Raising a lower bound one Pauli string at a time: one N–O σ bond and two lone pairs of the nitrite ion with its N–O3 bond stretched to 1.50 Å

The nitrite ion (NO₂⁻, SMILES O=N[O-], with its heavy atoms numbered from the left), with its N–O3 bond stretched from 1.27 to 1.50 Å. It lies in the xy plane. We keep 6 electrons in 4 localized RHF/6-31G* orbitals, and freeze the other 18. Filled in the mean field: 1 = σ(N–O3), 2 = p(O1), 3 = pz(O3). Empty: 4 = σ*(N–O3).

With 3 up and 3 down electrons there are 16 determinants, which fit in 4 qubits. Qubits 1 and 2 say which orbital has no up electron, as 00, 10, 01 or 11 for orbitals 1 to 4, and qubits 3 and 4 say which has no down electron. In Pauli strings, with rounded coefficients in millihartree and without its constant or any very small terms, H is defined as the average of this sum and its image under the exchange of qubits 1 ↔ 3 and 2 ↔ 4:
−90 X1 + 132 Z1 − 33 X2 + 614 Z2 − 4 X1X2 − 90 X1Z2 + 4 Y1Y2 + 33 Z1X2 − 229 Z1Z2 + 8 X1X3 + 9 X1Z3 + 61 Z1Z3 + 11 X1X4 − 11 X1Z4 + 32 Z1X4 − 108 Z1Z4 + 15 X2X4 − 32 X2Z4 + 64 Z2Z4 + 16 X1X2X3 + 37 X1X2Z3 − 10 X1Z2X3 + 9 X1Z2Z3 − 12 Y1Y2X3 − 37 Y1Y2Z3 + 8 Z1X2X3 − 32 Z1X2Z3 + 4 Z1Z2X3 + 84 Z1Z2Z3 + 10 X1X2X4 − 57 X1X2Z4 − 8 X1Z2X4 − 11 X1Z2Z4 − 7 Y1Y2X4 + 57 Y1Y2Z4 + 6 Z1X2X4 + 32 Z1X2Z4 + 33 Z1Z2X4 − 63 Z1Z2Z4 + 52 X1X2X3X4 + 12 X1X2X3Z4 − 102 Y1Y2X3X4 − 7 X1X2Z3X4 − 16 X1X2Z3Z4 + 8 X1Z2X3Z4 − 16 Y1Y2X3Z4 − 11 X1Z2Z3X4 + 4 X1Z2Z3Z4 + 52 Y1Y2Y3Y4 + 10 Y1Y2Z3X4 + 16 Y1Y2Z3Z4 + 15 Z1X2Z3X4 − 33 Z1X2Z3Z4 + 76 Z1Z2Z3Z4

E₀ is the lowest eigenvalue of this H. Its energy is linear in the moments, the expectation values of Pauli strings. As H is real, we can take the state to be real, so that strings with an odd number of Y's have moment zero. We also average the state over the exchange, so that a string and its image have the same moment. Minimizing ⟨H⟩ over all values of the moments that meet a chosen set of necessary conditions is a semidefinite program, and gives a lower bound (the moment or sum-of-squares hierarchy, or bootstrap).

The conditions that we impose are:
- Box bounds: every moment is within ±1.
- The square O†O has ⟨O†O⟩ ≥ 0 for every real combination O of the operators in a chosen basis, so that their moment matrix ⟨A†B⟩ is positive semidefinite. The basis can hold 1 and any string, times i if it has an odd number of Y's. Products follow from X² = Y² = Z² = 1, XY = iZ, YZ = iX and ZX = iY. A moment enters the program when it first appears in H or in a condition, so a larger basis can bring new unknowns. So we test a candidate on the known part of its matrix, leaving out the operators whose products with it are new moments.

This H is small enough to diagonalize, so we do that first. To make a trial state, we take the main kets of the exact lowest state, and optimize and round their amplitudes. This trial state, which we don't normalize, gives an upper bound. Its kets give the qubits in order, with Z = 1 on 0 and Z = −1 on 1.
ψ = 500|1111⟩ − 67|0000⟩ − 13|0101⟩ − 11|1000⟩ − 11|0010⟩ − 7|1010⟩
Its energy is U ≈ −932.225, and its correlation energy, counted from its first ket, is 29. By the gap we mean U minus the lower bound, and by a gain or loss a rise or fall of the lower bound. We also use E₀ to judge our progress and decide when to stop.

We start with these operators in the basis:
Basis: 1, X1, iY1, Z1, X2, iY2, Z2, X3, iY3, Z3, X4, iY4, Z4
The bound is then −1924.

At each step we look for single operators or small groups that would rule out the current minimizer, and shortlist them, mainly by cheap estimates that use ψ. We try each candidate by solving again, and keep the one that raises the bound most per operator. Those that we show or work through are picked afterwards: the winner, and a sample that favours large gains and violations. Choices are made before rounding, and ties or very near ties are broken arbitrarily. Gains, losses and computed bounds follow from the rounded gaps, so a very small gain or loss shows as zero. Moments, matrix entries, weights and other diagnostics are each rounded from unrounded values, so they can disagree in the last digits, or show as zero when small. Numbers are computed in floating point unless they are called proved. Proved bounds are rounded outwards, and the windows between them come from the printed numbers, as do percentages. By the minimizer we mean the optimal moments, taken near their analytic centre if they aren't unique.

The dual solution is a certificate: it writes ⟨H⟩ as the bound plus nonnegative terms, such as weighted squares. A term's slack is its value in ψ, so the slacks add up to the gap and show where the bound, or ψ, falls short. In a tight certificate, an operator's square can therefore have a large weight only if the operator nearly annihilates ψ. A certificate's split into squares isn't unique, so squares that we quote in different places can come from different splits. In tables, O combines the new operators, and perhaps some already in the basis, so that its square has a negative average at the minimizer.

Step 1. The gap is 992. We try 51 candidates, and show 9.
Terms with most slack, taking at most one from each block: 76(1 + ⟨Z1Z2Z3Z4⟩) has 152; 63(1 − ⟨Z1Z2Z4⟩) has 124.
The off-diagonal moments that lower the minimizer's energy most, relative to ψ, are ⟨Y1Y2X3X4⟩ = 1 (0.26 in ψ; coefficient −102 in ⟨H⟩, counting every term with this moment), ⟨X1X2Z4⟩ = 1 (0.00 in ψ; coefficient −57 in ⟨H⟩), ⟨Y1Y2Z4⟩ = −1 (0.00 in ψ; coefficient 57 in ⟨H⟩) and ⟨X1X2X3X4⟩ = −1 (−0.26 in ψ; coefficient 52 in ⟨H⟩).
add | O | ⟨O†O⟩ | in ψ | gain
Z1X2Z4 | X2 − iY2 − Z1X2Z4 | −3.0 | 1.0 | 248
Z1Z2Z4 | Z4 − Z1Z2Z4 − 0.6 Z3 + 0.6 | −3.3 | 1.4 | 333
Z1Z2Z4, Z1Z3Z4, Z1X2Z3Z4 | Z2 − Z1Z2Z4 + Z1Z3Z4 − 0.4 Z1X2Z3Z4 + 1.1 | −9.1 | 0.26 | 480
Z2X3X4 | Z1 − Z2X3X4 + 1 | −3.0 | 1.1 | 132
Z2Z3Z4 | Z2 − Z2Z3Z4 − 0.6 Z1 + 0.6 | −3.3 | 1.4 | 333
Z1X2Z3X4 | Z1X2Z3X4 + 0.6 Z1 + 0.6 Z3 + 1 | −3.4 | 1.2 | 91
Z1X2Z3Z4 | Z4 − Z1X2Z3Z4 − 0.6 Z3 + 0.6 | −3.4 | 1.1 | 321
Z1Z2Z3X4 | Z2 − Z1Z2Z3X4 − 0.6 Z1 + 0.6 | −3.4 | 1.1 | 321
Z1Z2Z3Z4 | Z1Z2Z3Z4 + 0.6 Z2 + 0.6 Z4 + 1 | −3.4 | 0.81 | 203
We keep Z1Z2Z4. To see why Z1Z2Z4 and Z4 go together, note that Z1Z2Z4|1111⟩ = Z4|1111⟩. So this ket of ψ is annihilated by Z1Z2Z4 − Z4. Its square averages to 0.005 in ψ, against 1.0 for Z1Z2Z4 alone. The new certificate has Z1Z2Z4 in the square of Z4 − 0.69 Z1Z2Z4 − 0.66 Z3 − 0.29 iY4 + …, with weight 84, and its cross terms with Z1Z2Z4 supply all of the coefficient 33 of ⟨Z1Z2X4⟩ in ⟨H⟩.

Step 2. The gap is 659. We try 50 candidates, and show 13.
(a) The minimizer has ⟨Z1X2Z3⟩ = 1 (0.00 in ψ; coefficient −32 in ⟨H⟩), ⟨Z1X2Z3Z4⟩ = 1 (0.00 in ψ; coefficient −33 in ⟨H⟩) and ⟨Z2⟩ = −0.99. For O = Z2 − Z1Z3X4 + 1,
⟨O†O⟩ = 3 − 2⟨Z1X2Z3Z4⟩ + 2⟨Z2⟩ − 2⟨Z1X2Z3⟩ = 3.00 − 2.00 − 1.98 − 2.00 = −2.98, against 1.1 in ψ.
Adding Z1Z3X4 would constrain ⟨X1X2Z3⟩, ⟨Z1X2Z3Z4⟩, ⟨Z1X2Z3⟩, ⟨Z1X2Z3X4⟩ and 2 more, whose box-bound terms have slack 37 + 33 + 32 + 15 + 11 = 128. It gains 146.
(b) The minimizer has ⟨Y1Y2X3⟩ = 1 (0.00 in ψ; coefficient −12 in ⟨H⟩) and ⟨Y1Y2X3Z4⟩ = 1 (0.00 in ψ; coefficient −16 in ⟨H⟩). For O = X4 − iY4 + iY1Y2X3Y4,
⟨O†O⟩ = 3 + 2⟨Z2⟩ − 2⟨Y1Y2X3Z4⟩ − 2⟨Y1Y2X3⟩ = 3.00 − 1.98 − 2.00 − 2.00 = −2.98, against 1.1 in ψ.
Adding iY1Y2X3Y4 would bring in 6 new moments, and constrain ⟨Y1Y2X3X4⟩, ⟨X1X2X3X4⟩, ⟨Y1Y2Y3Y4⟩, ⟨Y1Y2X3Z4⟩ and ⟨Y1Y2X3⟩, whose box-bound terms have slack 75 + 38 + 38 + 16 + 12 = 179. It gains 181.
Gains from other candidates: X1X2 → 136; Z1X2Z3 → 146; Z1Z2Z3 → 106; iX1X2X3Y4 → 151; X1X2X3Z4 → 153; iX1X2Y3Z4, iX1Z2Y3Z4 and iY1Y2X3Y4 → 281; X1X2Z3Z4 → 148; X1Z2Y3Y4 → 149; Z1X2Z3X4 → 86; iZ1Y2Z3X4 → 80; Z1Z2X3X4 → 129.
We keep iY1Y2X3Y4. The new certificate has iY1Y2X3Y4 in the square of Z4 − 0.82 iY1Y2X3Y4 + 0.51 Z3 + 1.54 + …, with weight 62, and its cross terms with iY1Y2X3Y4 supply all of the coefficient −102 of ⟨Y1Y2X3X4⟩ in ⟨H⟩.

Step 3. The gap is 478. We try 50 candidates, and show 12.
(a) The minimizer has ⟨X1X2Z3⟩ = −1 (0.00 in ψ; coefficient 37 in ⟨H⟩), ⟨X1X2Z4⟩ = 1 (0.00 in ψ; coefficient −57 in ⟨H⟩) and ⟨Z1Z2⟩ = 0.71. For O = X1X2Z3Z4 − 0.9 Z3 + 0.9 Z4,
⟨O†O⟩ = 2.62 − 1.8⟨X1X2Z4⟩ + 1.8⟨X1X2Z3⟩ − 1.62⟨Z1Z2⟩ = 2.62 − 1.80 − 1.80 − 1.15 = −2.13, against 1.0 in ψ.
Adding X1X2Z3Z4 would constrain ⟨X1X2Z4⟩, ⟨X1X2Z3⟩, ⟨Y1Y2Z3⟩, ⟨Z1X2Z3Z4⟩ and 4 more, whose box-bound terms have slack 57 + 37 + 37 + 33 + 39 = 203. It gains 150.
(b) For O = X1X2 + 0.9 Z3 − 0.9 Z4,
⟨O†O⟩ = 2.62 + 1.8⟨X1X2Z3⟩ − 1.8⟨X1X2Z4⟩ − 1.62⟨Z1Z2⟩ = 2.62 − 1.80 − 1.80 − 1.15 = −2.13, against 1.0 in ψ.
Adding X1X2 would constrain ⟨X1X2Z4⟩, ⟨Y1Y2Z4⟩, ⟨X1X2Z3⟩, ⟨X1X2X3⟩ and ⟨X1X2X4⟩, whose box-bound terms have slack 57 + 57 + 37 + 16 + 10 = 177. It gains 139.
Gains from other candidates: X3X4 → 131; Z1X2Z3 → 135; iZ1X3Y4 → 106; iX1X2X3Y4 → 37; X1X2X3Z4 → 102; Y1Y2X3Z4 → 60; Y1Y2Z3Z4 → 127; Z1X2X3X4 → 67; Z1X2Z3X4 → 82; Z1Z2Z3X4 → 128.
We keep X1X2Z3Z4.

Step 4. The gap is 328. We try 50 candidates, and show 10.
Terms with most slack: 57(1 + ⟨Y1Y2Z4⟩) has 57; the square of Z3 − 0.69 X1X2Z3Z4 − 0.57 Z4 + 0.57 Z1 + … with weight 57 has 52.
(a) The minimizer has ⟨Z1X2X4⟩ = −1 (0.03 in ψ; coefficient 6 in ⟨H⟩), ⟨Z1X2Z3X4⟩ = −1 (−0.02 in ψ; coefficient 15 in ⟨H⟩) and ⟨Z1⟩ = −0.62. For O = Z1X2Z3X4 + 0.9 Z1 + 0.9,
⟨O†O⟩ = 2.62 + 1.8⟨Z1X2X4⟩ + 1.8⟨Z1X2Z3X4⟩ + 1.62⟨Z1⟩ = 2.62 − 1.80 − 1.80 − 1.00 = −1.98, against 1.1 in ψ.
Adding Z1X2Z3X4 would bring in the new moment ⟨Z1Y2Y4⟩, and constrain ⟨Z1X2Z3⟩, ⟨Z1X2Z3X4⟩ and ⟨Z1X2X4⟩, whose box-bound terms have slack 32 + 15 + 6 = 53. It gains 60.
(b) The minimizer has ⟨Y1Y2Z4⟩ = −1 (0.00 in ψ; coefficient 57 in ⟨H⟩), ⟨Z1X2Z3⟩ = 1 (0.00 in ψ; coefficient −32 in ⟨H⟩), ⟨Y1Y2Z3⟩ = 0.53 (0.00 in ψ; coefficient −37 in ⟨H⟩), ⟨Z1Z2⟩ = 0.65, ⟨Z1X2Z4⟩ = −0.20 and ⟨X1Z2Z3Z4⟩ = −0.07. For O = Z1Z2Z3 − 0.7 Z1Z2Z4 − 0.7 X1X2Z3Z4 − 0.6 iY2,
⟨O†O⟩ = 2.34 − 1.4⟨Z1Z2⟩ + 1.4⟨Y1Y2Z4⟩ − 1.2⟨Z1X2Z3⟩ − 0.98⟨Y1Y2Z3⟩ + 0.84⟨Z1X2Z4⟩ − 0.84⟨X1Z2Z3Z4⟩ = 2.34 (diagonal) − 4.14 (cross terms) = −1.80, against 0.94 in ψ.
Adding Z1Z2Z3 would constrain ⟨Y1Y2Z4⟩, ⟨Z1X2Z3⟩, ⟨X1Z2Z3⟩ and ⟨Z1Z2Z3⟩, whose box-bound terms have slack 57 + 32 + 9 + 3 = 101. It gains 153.
Gains from other candidates: iZ2Y4 → 45; X1Z2Z3 → 42; Z1X2Z3 → 100; iZ1Y2Z3 → 70; Z1X2X4 → 41; Z1Z3X4 → 99; X1X2X3Z4 → 51; Z1Z2X3X4 → 14.
We keep Z1Z2Z3. Note that Z1Z2Z3|1111⟩ = Z1Z2Z4|1111⟩. So this ket of ψ is annihilated by Z1Z2Z3 − Z1Z2Z4. Its square averages to 0.005 in ψ, against 1.0 for Z1Z2Z3 alone. The new certificate has Z1Z2Z3 in the square of Z1Z2Z4 − 0.99 Z1Z2Z3 + 0.4 X1X2Z3Z4 − 0.59 + …, with weight 72, and its cross terms with Z1Z2Z3 supply all of the coefficient 57 of ⟨Y1Y2Z4⟩ in ⟨H⟩.

Step 5. The gap is 174.7. We try 51 candidates, and show 12.
(a) The minimizer has ⟨X1Z2X4⟩ = 1 (0.00 in ψ; coefficient −8 in ⟨H⟩), ⟨Z1X2X3⟩ = −1 (0.00 in ψ; coefficient 8 in ⟨H⟩), ⟨X1Z2Z3X4⟩ = 1 (0.00 in ψ; coefficient −11 in ⟨H⟩), ⟨Z1⟩ = −0.84, ⟨X1X4⟩ = −0.05 and ⟨Z1Z4⟩ = 0.82. For O = Z1X2 − Z1X3Z4 + 0.8 X2 + 0.8 X3,
⟨O†O⟩ = 3.28 − 2⟨X1Z2X4⟩ + 1.6⟨Z1⟩ + 1.6⟨Z1X2X3⟩ − 1.6⟨X1Z2Z3X4⟩ − 1.6⟨Z1Z4⟩ + 1.28⟨X1X4⟩ = 3.28 (diagonal) − 7.92 (cross terms) = −4.64, against 0.14 in ψ.
Adding Z1X2 and Z1X3Z4 would bring in the new moment ⟨Y1X2Y3⟩, and constrain ⟨X1Z2Z3X4⟩, ⟨X1Z2X3⟩, ⟨Z1X2X3⟩, ⟨X1Z2X4⟩ and ⟨Z1X2X4⟩, whose box-bound terms have slack 11 + 9 + 8 + 8 + 6 = 42. They gain 42.7, and separately they gain 16.2 and 18.9.
(b) For O = X1X2X3Z4 − 0.9 X1 + 0.9 iY1,
⟨O†O⟩ = 2.62 − 1.8⟨X1Z2X4⟩ − 1.8⟨X1Z2Z3X4⟩ + 1.62⟨Z1⟩ = 2.62 − 1.80 − 1.80 − 1.36 = −2.34, against 1.1 in ψ.
Adding X1X2X3Z4 would constrain ⟨X1X2X3⟩, ⟨X1Z2Z3X4⟩, ⟨X1Z2X3⟩, ⟨X1Z2X4⟩ and ⟨X1Z2X3Z4⟩, whose box-bound terms have slack 16 + 11 + 9 + 8 + 8 = 52. It gains 61.1.
Gains from other candidates: X1X2 → 55.1; Z1X2 and Z3X4 → 27.8; X1X3 → 26.3; X2X3 → 36.3; X1Z2Z3 → 29.2; Y1Y2Z3 → 29.3; X1X2X4 → 42.6; iY1Z2X4 → 20.2; X1X2Z3X4 → 46.1; Z1Z2Z3X4 → 23.5.
We keep X1X2X3Z4.

Step 6. The gap is 113.6. We try 50 candidates, and show 8.
Terms with most slack: the square of Z1Z2Z3 − 0.87 Z4 + 0.84 Z3 − 0.74 X1X2Z3Z4 + … with weight 32 has 21; 16(1 + ⟨Y1Y2Z3Z4⟩) has 16.
(a) The minimizer has ⟨Z1X2X4⟩ = −1 (0.03 in ψ; coefficient 6 in ⟨H⟩), ⟨Z1X2Z3X4⟩ = −1 (−0.02 in ψ; coefficient 15 in ⟨H⟩) and ⟨Z1⟩ = −0.88. For O = X1 − iY1 + X1X2Z3X4,
⟨O†O⟩ = 3 + 2⟨Z1⟩ + 2⟨Z1X2X4⟩ + 2⟨Z1X2Z3X4⟩ = 3.00 − 1.76 − 2.00 − 2.00 = −2.76, against 1.1 in ψ.
Adding X1X2Z3X4 would constrain ⟨Z1X2Z3X4⟩, ⟨X1X2X4⟩, ⟨Z1X2X3⟩, ⟨Y1Y2X4⟩ and ⟨Z1X2X4⟩, whose box-bound terms have slack 15 + 10 + 8 + 7 + 6 = 46. It gains 39.6.
(b) The minimizer has ⟨Y1Y2Z3Z4⟩ = −1 (0.00 in ψ; coefficient 16 in ⟨H⟩), ⟨Y1Y2Z3X4⟩ = −1 (−0.04 in ψ; coefficient 10 in ⟨H⟩), ⟨X1X2X3X4⟩ = −0.25 and ⟨X1X2X3Z4⟩ = 0.06. For O = Y1Y2Z3X4 − 0.6 iY4 − 0.6 X1X2X3Z4 + 0.6,
⟨O†O⟩ = 2.08 + 2.4⟨Y1Y2Z3Z4⟩ + 1.2⟨Y1Y2Z3X4⟩ + 0.72⟨X1X2X3X4⟩ − 0.72⟨X1X2X3Z4⟩ = 2.08 − 2.40 − 1.20 − 0.18 − 0.04 = −1.74, against 1.8 in ψ.
Adding Y1Y2Z3X4 would constrain ⟨Y1Y2Z3Z4⟩, ⟨X1X2X4⟩, ⟨Y1Y2Z3X4⟩ and ⟨Y1Y2X4⟩, whose box-bound terms have slack 16 + 10 + 10 + 7 = 43. It gains 42.0.
Gains from other candidates: Z3X4 → 15.6; X1X2Z4 → 35.8; Y1Y2Z4 → 36.4; X2Y3Y4 → 30.4; Z2Y3Y4 → 25.1; Y1Y2X3X4 → 37.2.
We keep Y1Y2Z3X4.

Step 7. The gap is 71.6. We try 50 candidates, and show 9.
(a) The minimizer has ⟨Z1X2X4⟩ = −1 (0.03 in ψ; coefficient 6 in ⟨H⟩), ⟨Z1X2Z3X4⟩ = −1 (−0.02 in ψ; coefficient 15 in ⟨H⟩) and ⟨Z1⟩ = −0.87. For O = X1 − iY1 + X1X2Z3X4,
⟨O†O⟩ = 3 + 2⟨Z1⟩ + 2⟨Z1X2X4⟩ + 2⟨Z1X2Z3X4⟩ = 3.00 − 1.74 − 2.00 − 2.00 = −2.74, against 1.1 in ψ.
Adding X1X2Z3X4 would constrain ⟨Z1X2Z3X4⟩, ⟨Z1X2X3⟩ and ⟨Z1X2X4⟩, whose box-bound terms have slack 15 + 8 + 6 = 29. It gains 27.8.
(b) The minimizer has ⟨Y1Y2Z4⟩ = −0.39 (0.00 in ψ; coefficient 57 in ⟨H⟩), ⟨Z1Z2⟩ = 0.89 and ⟨Y1Y2Z3⟩ = 0.04. For O = Z1Z2Z3 − X1X2Z3Z4 − 0.8 Z1Z2Z4 + 0.7 iY1X2Z3Z4,
⟨O†O⟩ = 3.13 + 2⟨Y1Y2Z4⟩ − 1.6⟨Z1Z2⟩ − 1.6⟨Y1Y2Z3⟩ + 1.4⟨Z1⟩ = 3.13 − 0.78 − 1.42 − 0.06 − 1.22 = −0.35, against 0.19 in ψ.
Adding iY1X2Z3Z4 would bring in the new moments ⟨Y1X2Y3Z4⟩ and ⟨Y1X2Z3Y4⟩. It gains 17.7.
Gains from other candidates: X1X2 → 23.1; X2Z3 → 9.4; Z1X2Z3 → 23.6; Z1X2X4 → 22.5; iX1Y2Z3X4 → 15.7; Z1X2X3X4 → 22.3; Z1X2Z3X4 → 20.8.
We keep X1X2Z3X4. Note that X1X2Z3X4|1111⟩ = −Y1Y2Z3X4|1111⟩. So this ket of ψ is annihilated by X1X2Z3X4 + Y1Y2Z3X4. Its square averages to 0.005 in ψ, against 1.0 for X1X2Z3X4 alone. The new certificate has X1X2Z3X4 in the square of X1X2Z3X4 − 0.95 iY4 + 0.95 X4 + 0.64 Y1Y2Z3X4 − 0.59 iY1 + …, with weight 13, and its cross terms with X1X2Z3X4 supply all of the coefficient 15 of ⟨Z1X2Z3X4⟩ in ⟨H⟩.

Step 8. The gap is 43.8. We try 50 candidates, and show 8.
Off the diagonal, the energy is lowered most by ⟨Y1Y2Z4⟩ = −0.41 (0.00 in ψ; coefficient 57 in ⟨H⟩), ⟨X1X2Z4⟩ = 0.34 (0.00 in ψ; coefficient −57 in ⟨H⟩) and ⟨Y1Y2Y3Y4⟩ = −0.42 (−0.26 in ψ; coefficient 52 in ⟨H⟩).
add | O | ⟨O†O⟩ | in ψ | gain
Y1Y2 | Z3 − Z4 − 0.9 Y1Y2 − 0.9 X1X2Z3Z4 | −0.92 | 0.008 | 24.2
X1Z4 | X1Z4 + 0.8 iY1 − 0.7 X3 + 0.7 X1X2X3Z4 − 0.6 X2 | −1.1 | 1.3 | 14.1
Z2X3 | Z2X3 − 0.9 X1 + 0.7 X3 + 0.6 iY1 | −0.61 | 0.23 | 11.7
Y1Y2X3 | X1X2X3Z4 − 0.8 Y1Y2X3 − 0.6 X2 − 0.4 X3 | −0.39 | 0.55 | 10.3
iY2Y3Y4 | X1X2Z3X4 − 0.8 iY2Y3Y4 + 0.7 Y1Y2Z3X4 − 0.4 iY1 + 0.4 X2 | −0.84 | 0.80 | 10.5
Z2X3Z4 | Z2X3Z4 + 0.9 X1 − 0.7 iY1 − 0.6 X3 | −0.56 | 0.21 | 11.7
iX1Y2X3Z4 | iX1Y2X3Z4 − 0.9 X1X2X3Z4 − 0.9 X1X2Z3X4 − 0.7 Y1Y2Z3X4 | −0.80 | 0.12 | 19.9
iY1Y2Y3Z4 | iY1Y2Y3Z4 − 0.9 X3 + 0.9 iY3 + 0.9 X1X2X3Z4 + 0.5 X4 | −0.82 | 0.12 | 19.6
We keep Y1Y2. Note that Y1Y2|1111⟩ = −X1X2Z3Z4|1111⟩. So this ket of ψ is annihilated by Y1Y2 + X1X2Z3Z4. Its square averages to 0.004 in ψ, against 1.0 for Y1Y2 alone. The new certificate has Y1Y2 in the square of Z4 + 0.89 Y1Y2 + 0.84 X1X2Z3Z4 + 0.67 + …, with weight 18, and its cross terms with Y1Y2 supply 32 of the coefficient 57 of ⟨Y1Y2Z4⟩ in ⟨H⟩.

Step 9. The gap is 19.59. We try 51 candidates, and show 8.
(a) The minimizer has ⟨X1Z2X3Z4⟩ = −0.95 (−0.05 in ψ; coefficient 8 in ⟨H⟩) and ⟨Z1Z2Z4⟩ = −0.93. For O = Z1Z2Z4 + X1Z2X3Z4 + 1.4,
⟨O†O⟩ = 3.96 + 2.8⟨Z1Z2Z4⟩ + 2.8⟨X1Z2X3Z4⟩ = 3.96 − 2.60 − 2.66 = −1.30, against 1.1 in ψ.
Adding X1Z2X3Z4 would bring in the new moment ⟨Y1Z2Y3⟩. It gains 11.52.
(b) The minimizer has ⟨X1Z2X3⟩ = 0.91 (0.06 in ψ; coefficient −10 in ⟨H⟩) and ⟨Z1⟩ = −0.93. For O = iY3 − 0.7 X3 − 0.7 X1Z2Z3,
⟨O†O⟩ = 1.98 + 1.4⟨Z1⟩ − 1.4⟨X1Z2X3⟩ = 1.98 − 1.30 − 1.27 = −0.59, against 0.55 in ψ.
Adding X1Z2Z3 would bring in the new moment ⟨Y1Z2Y4⟩. It gains 7.96.
Gains from other candidates: X1Z2 → 9.67; Z1X2 → 9.77; X3Z4 → 10.19; iY1X3Z4 → 7.55; iX1Y2Z3Z4 → 0.86; iY1X2X3Z4 → 9.80.
We keep X1Z2X3Z4.

Step 10. The gap is 8.07. We try 50 candidates, and show 9.
Terms with most slack: the square of Z3 − 0.53 Z2 − 0.43 Z1Z2Z3 + 0.51 + … with weight 54 has 3.4.
(a) The minimizer has ⟨Y1Y2Y3Y4⟩ = −0.334 (−0.26 in ψ; coefficient 52 in ⟨H⟩) and ⟨Z2⟩ = −0.9498. For O = X4 − 0.9 iY4 + 0.33 iY1Y2Y3Z4,
⟨O†O⟩ = 1.9189 + 1.8⟨Z2⟩ + 0.66⟨Y1Y2Y3Y4⟩ = 1.9189 − 1.7096 − 0.2204 = −0.0111, against 0.013 in ψ.
Adding iY1Y2Y3Z4 would bring in 4 new moments. It gains 1.81.
(b) The minimizer has ⟨X1Y2Y3X4⟩ = −0.17 (0.26 in ψ; coefficient 0 in ⟨H⟩) and ⟨Y1Y2X3X4⟩ = 0.28. For O = Y1Y2X3X4 − 0.9 Z2 − 0.9 iY1Y2X3Y4 − 1,
⟨O†O⟩ = 3.62 + 3.6⟨Z2⟩ − 2⟨Y1Y2X3X4⟩ + 1.62⟨X1Y2Y3X4⟩ = 3.62 − 3.42 − 0.56 − 0.28 = −0.64, against 0.055 in ψ.
Adding Y1Y2X3X4 gains 4.47.
Gains from other candidates: Y1Y3 → 1.42; iX1Y2Y3Y4 → 1.97; X1Y2Y3Z4 → 1.26; Y1X2X3Y4 → 3.96; iY1X2Y3Y4 → 3.74; Y1X2Z3Y4 → 1.61; Y1Y2Y3Y4 → 3.75.
We keep Y1Y2X3X4. Note that Y1Y2X3X4|1111⟩ = iY1Y2X3Y4|1111⟩. So this ket of ψ is annihilated by Y1Y2X3X4 − iY1Y2X3Y4. Its square averages to 0.075 in ψ, against 1.0 for Y1Y2X3X4 alone. The new certificate has Y1Y2X3X4 in the square of Y1Y2X3X4 − 0.86 iY1Y2X3Y4 − 0.86 Z2 − 0.64 + …, with weight 25, and its cross terms with Y1Y2X3X4 supply −32 of the coefficient −102 of ⟨Y1Y2X3X4⟩ in ⟨H⟩.

Step 11. The gap is 3.60. We try 51 candidates, and show 6.
add | O | ⟨O†O⟩ | in ψ | gain
Y1Y3 | Y1Y2 − Y1Y3 + X1X2Z3Z4 − X1Z2X3Z4 | −0.37 | 0.008 | 0.76
iX1Y2Z4 | Y1Y2X3X4 − iY1Y2X3Y4 − 0.9 Y1Y2 + 0.9 iX1Y2Z4 − 0.3 | −0.11 | 0.011 | 1.69
iY1X2Z4 | Z2 + 0.9 Y1Y2 − 0.9 iY1X2Z4 − 0.3 Y1Y2X3X4 + 1 | −0.10 | 0.007 | 1.70
Y1Y2Z4 | Z4 + 0.8 Y1Y2 + 0.8 Y1Y2Z4 − 0.3 iY1Y2X3Y4 + 1 | −0.18 | 0.055 | 1.64
iX1Y2Z3X4 | X4 − iY4 − X1X2Z3X4 + iX1Y2Z3X4 − 0.3 X3 − 0.3 X1X2X3Z4 | −0.14 | 0.015 | 1.74
iY1X2Z3Z4 | Z4 + 0.7 Y1Y2 + 0.7 iY1X2Z3Z4 − 0.3 Y1Y2X3X4 + 1 | −0.080 | 0.044 | 1.43
We keep iX1Y2Z3X4.

Step 12. The gap is 1.862. We try 51 candidates, and show 8.
Terms with most slack: the square of Z4 + 0.98 Z1Z2Z3 − 0.97 Z1Z2Z4 + 1.19 + … with weight 27 has 0.82.
Off the diagonal, the energy is lowered most by ⟨Y1Y2Z4⟩ = −0.024 (0.000 in ψ; coefficient 57 in ⟨H⟩), ⟨X1Z2⟩ = 0.020 (0.006 in ψ; coefficient −90 in ⟨H⟩), ⟨X1Z2Z3X4⟩ = 0.09 (0.00 in ψ; coefficient −11 in ⟨H⟩) and ⟨X2X4⟩ = −0.07 (−0.02 in ψ; coefficient 15 in ⟨H⟩).
add | O | ⟨O†O⟩ | in ψ | gain
Y1Y3 | Y1Y2 − Y1Y3 + X1X2Z3Z4 − X1Z2X3Z4 | −0.33 | 0.008 | 0.670
X2Z3 | iY2 + X2Z3 + X1X2Z3X4 + Y1Y2Z3X4 | −0.14 | 0.011 | 1.244
Z1X2Z3 | X2 + X1X2Z3X4 + Y1Y2Z3X4 − 0.9 Z1X2Z3 | −0.12 | 0.019 | 0.825
X1X3X4, iX1Z2Y3X4 | X1X3X4 + iX1Z2Y3X4 + 0.8 X3 − 0.8 iY3 | −0.21 | 0.053 | 1.094
iX1Y3X4 | X3 − iY3 − 0.9 X2 + 0.9 iY2 − 0.3 iX1Y3X4 + 0.3 Y1Y2Z3X4 | −0.045 | 0.015 | 0.804
iX1Z2Y3X4 | X3 − iY3 − 0.9 X2 + 0.9 iY2 + 0.3 iX1Z2Y3X4 + 0.3 Y1Y2Z3X4 | −0.055 | 0.015 | 0.874
iY1X2X3Z4 | X1 − iY1 − X1X2X3Z4 + iY1X2X3Z4 | −0.16 | 0.15 | 0.539
Z1Y2Y3X4 | X1X2Z3X4 + Y1Y2Z3X4 − 0.8 iY1 + 0.7 X1 + 0.27 Z1Y2Y3X4 + 0.1 X2 | −0.0081 | 0.016 | 0.459
We keep X2Z3.

Step 13. The gap is 0.618. We try 50 candidates, and show 8.
Terms with most slack: the square of Z4 − 0.93 iY1Y2X3Y4 + 0.63 Z1Z2Z3 + 1.27 + … with weight 53 has 0.29.
add | O | ⟨O†O⟩ | in ψ | gain
X2X4 | Z1Z2Z3 + 0.97 Z4 − 0.5 iY1Y2X3Y4 + 0.13 X2X4 + 0.08 X1Z2X3Z4 + 1.9 | −0.0042 | 0.014 | 0.373
iY2X4 | Z3 − Z4 − Z1Z2Z3 + Z1Z2Z4 − 0.1 iY2X4 + 0.1 X1Z2X3Z4 | −0.0088 | 0.0036 | 0.279
iX1Z2Y3 | iX1Z2Y3 + X1Z2X3Z4 + 0.9 Z1 − 0.3 Y1Y2X3X4 + 1 | −0.037 | 0.0063 | 0.249
iY1Z2X3 | iY1Z2X3 + X1Z2X3Z4 + 0.96 Z3 − 0.3 Y1Y2X3X4 + 1 | −0.034 | 0.0088 | 0.188
Z1X2X4 | Z3 − Z4 − 0.9 Z1Z2Z3 + 0.9 Z1Z2Z4 + 0.1 Z1X2X4 + 0.1 X1Z2X3Z4 | −0.0078 | 0.0037 | 0.236
iY1Y2Y3Z4 | iY2 + X2Z3 − X1X2X3Z4 − iY1Y2Y3Z4 − 0.3 X4 | −0.031 | 0.0034 | 0.195
Z1X2Z3X4 | Z1Z2Z3 + 0.97 Z4 − 0.5 iY1Y2X3Y4 + 0.12 Z1X2Z3X4 + 0.08 X1Z2X3Z4 + 1.9 | −0.0033 | 0.012 | 0.286
iZ1X2Z3Y4 | Z4 − 0.95 Z3 − 0.95 Z1Z2Z4 + 0.9 Z1Z2Z3 − 0.1 X1Z2X3Z4 + 0.1 iZ1X2Z3Y4 | −0.0078 | 0.0037 | 0.145
We keep X2X4.

Steps 14 and 15, showing only what we keep:
step | gap | add | O | ⟨O†O⟩ | in ψ | gain
14 | 0.245 | iY1X3 | Z1Z2Z3 − Z1Z2Z4 − 0.9 iY1X3 + 0.9 X1Z2X3Z4 + 0.3 X2X4 | −0.036 | 0.0072 | 0.124
15 | 0.121 | Z1Z2Z3X4 | (no short one found with round coefficients and a sizeable violation) | – | – | 0.069

With 15 operators added, the bound is −932.277 and the gap is 0.052. We stop here, because little is left to gain in this way.

Putting every allowed operator into the basis would leave a gap of 0.038.

To see which of the first 14 choices still matter, we take each out of the final basis in turn:
operators | gain when added | loss if removed now
Z1Z2Z4 | 333 | 121.3
iY1Y2X3Y4 | 181 | 1.736
X1X2Z3Z4 | 150 | 10.53
Z1Z2Z3 | 153 | 3.79
X1X2X3Z4 | 61.1 | 16.79
Y1Y2Z3X4 | 42.0 | 0.749
X1X2Z3X4 | 27.8 | 0.075
Y1Y2 | 24.2 | 13.93
X1Z2X3Z4 | 11.52 | 1.002
Y1Y2X3X4 | 4.47 | 1.012
iX1Y2Z3X4 | 1.74 | 1.049
X2Z3 | 1.244 | 0.283
X2X4 | 0.373 | 0.232
iY1X3 | 0.124 | 0.095

The sum-of-squares certificate for the conditions that we chose, rounded to rational numbers and verified in exact arithmetic, proves E₀ ≥ −932.277. These are some of its main squares:
weight | operator | slack
120 | Z4 − 0.64 Z3 + 0.34 Z2 + 0.61 + … | 0.004
81 | Z2 − 0.44 Y1Y2X3X4 + 0.38 iX1Y2Z3X4 + 1.42 + … | 0.024
65 | iY1Y2X3Y4 − 0.9 Y1Y2X3X4 − 0.31 Z3 − 0.24 + … | 0.010
31 | iX1Y2Z3X4 − 0.55 X1X2Z3X4 + 0.5 X4 + 0.4 Y1Y2Z3X4 + … | 0.009
12 | Z1 − 0.74 Z1Z2Z4 + 0.71 X4 + 0.66 + … | 0.003
10 | iY3 − 0.97 X3 − 0.68 X1X2Z3Z4 − 0.68 Y1Y2 + … | 0.002

With the trial state, we have proved −932.277 ≤ E₀ ≤ −932.224, a window of 0.053, or 0.18% of ψ's correlation energy. Our earlier diagonalization gave E₀ ≈ −932.263, so the lower bound is off by 0.014 and the upper by 0.039.